Dicke model of 4 + 5 + 50 qubits with a direct dipole coupling

Qubits with Pauli matrices X, Y, Z form groups of N = 4, 5 and 50, and Σₛ sums over group s. They couple to an untruncated mode through q = a + a† and yₛ = ΣₛXᵢ/√Nₛ. In units of a's quantum,
H = a†a + 0.125Σ₁Zᵢ + 0.75Σ₂Zᵢ + Σ₃Zᵢ + 0.2qy₁ + 0.6qy₂ + 0.3qy₃ + 0.25y₃².
Enclose the ground energy E over all spin sectors, and ⟨q²⟩.

Bounds are rounded outwards (lower ones down, upper ones up), and product states' energies are rounded up. Gaps come from the printed numbers.

With |A|² = A†A, a†a = |a − a†|²/4 + q²/4 − 1/2, so the commuting coordinates x = (q, y₁, y₂, y₃) have the potential xᵀKx/4, with K = [1, 0.4, 1.2, 0.6; 0.4, 0, 0, 0; 1.2, 0, 0, 0; 0.6, 0, 0, 1]. The qubits' splittings are Δ = 0.25, 1.5, 2. If each group were an oscillator (Holstein–Primakoff), the squared frequencies would be the eigenvalues of diag(1, 0.25, 1.5, 2)(K + diag(0, 0.25, 1.5, 2)), so z⁴ − 9.3125z³ + 19.408125z² + 0.230625z − 0.6075 = 0 and z ≈ −0.175, 0.178, 3.15, 6.16. A negative root means that ⟨X⟩ = 0 is unstable at large N, so there is no estimate. A product state with ⟨X⟩ = 0.928, 0.744, 0.088, and each mode in its best Gaussian state, gives E ≤ −54.574. Ritz's method on 2730 permutation-symmetric states about ⟨X⟩ = 0 gives E ≤ −54.697, a gain of C ≈ 0.123.

From below, subtract |A|²/4 for one operator A on each mode and each qubit, as if the ground state were a Gaussian in x.
For a: A = (a − a†) + 0.81q + 0.65y₁ + 0.69y₂ + 0.19y₃. Its commutator leaves (0.81 − 1)/2 = −0.095.
For a qubit of group 1: A = −icY + 0.82(X − y₁/√4) + (0.12q + 0.33y₁ − 0.08y₂ − 0.01y₃)/√4. Its own X has the weight 0.82 + (0.33 − 0.82)/4 = 0.6975, so c = 0.25/0.6975 ≈ 0.35842 makes the commutator supply 0.125Z. In the sum over the group, Σ(X − y/√N)² = N − y² and its cross terms cancel, so the group costs 4(c² + 0.82²)/4 ≤ 0.801.
For a qubit of group 2: A = −icY + 1.51(X − y₂/√5) + (0.49q − 0.32y₁ + 1.33y₂ − 0.02y₃)/√5. Its own X has the weight 1.51 + (1.33 − 1.51)/5 = 1.474, so c = 1.5/1.474 ≈ 1.0176, and the cost is 5(c² + 1.51²)/4 ≤ 4.145.
For a qubit of group 3: A = −icY + 1.42(X − y₃/√50) + (0.26q − 0.07y₁ − 0.05y₂ + 1.71y₃)/√50. Its own X has the weight 1.42 + (1.71 − 1.42)/50 = 1.4258, so c = 2/1.4258 ≈ 1.40272, and the cost is 50(c² + 1.42²)/4 ≤ 49.801.
Let W's rows be the linear forms in x that end each A. What is left of K is
K + diag(0, 0.82², 1.51², 1.42²) − WᵀW = [0.0218, 0.0089, 0.012, 0.0125; 0.0089, 0.0337, 0, −0.0069; 0.012, 0, 0.0262, −0.0198; 0.0125, −0.0069, −0.0198, 0.0557].
That is positive semidefinite, with the nonzero pivots 0.022, 0.030, 0.019, 1.1e-4, so E ≥ −0.095 − 0.801 − 4.145 − 49.801 = −54.842.

With more digits, and with parts of W left out:
restriction | lower bound | gap/C | time
no x in the mode's A (adiabatic) | −55.100 | 3.3 | 20 ms
W diagonal | −56.353 | 13 | 20 ms
no q in the qubits' A | −54.989 | 2.4 | 20 ms
no y in the mode's A | −55.074 | 3.1 | 20 ms
no restriction | −54.796 | 0.80 | 20 ms

Re-optimized squares give H + 0.05q² ≥ −54.422 and H − 0.05q² ≥ −55.536. Subtracting E ≤ −54.697 and dividing shows 5.5 ≤ ⟨q²⟩ ≤ 16.78 in the ground state, where a's vacuum has 1.

With one thing changed, and C taken afresh in each row:
change | product state's ⟨X⟩ | its energy | oscillator estimate | E | gap/C
mode–qubit couplings × 0.25 | 0, 0, 0 | −54.000000 | −54.037962 | [−54.037620, −54.037600] | 5.3e-4
× 0.5 | 0, 0, 0 | −54.00000 | −54.08187 | [−54.08097, −54.08069] | 0.0035
× 0.75 | 0, 0, 0 | −54.0000 | −54.2124 | [−54.1901, −54.1845] | 0.030
× 1.5 | 0.993, 0.965, 0.286 | −59.589 | unstable | [−59.759, −59.669] | 1.1
× 2 | 0.999, 0.993, 0.586 | −71.925 | unstable | [−72.070, −71.999] | 0.96
each N × 4 | 0.928, 0.744, 0.088 | −219.041 | unstable | [−219.257, −219.155] | 0.89
each N × 20 | 0.928, 0.744, 0.088 | −1096.201 | unstable | [−1096.415, −1096.314] | 0.89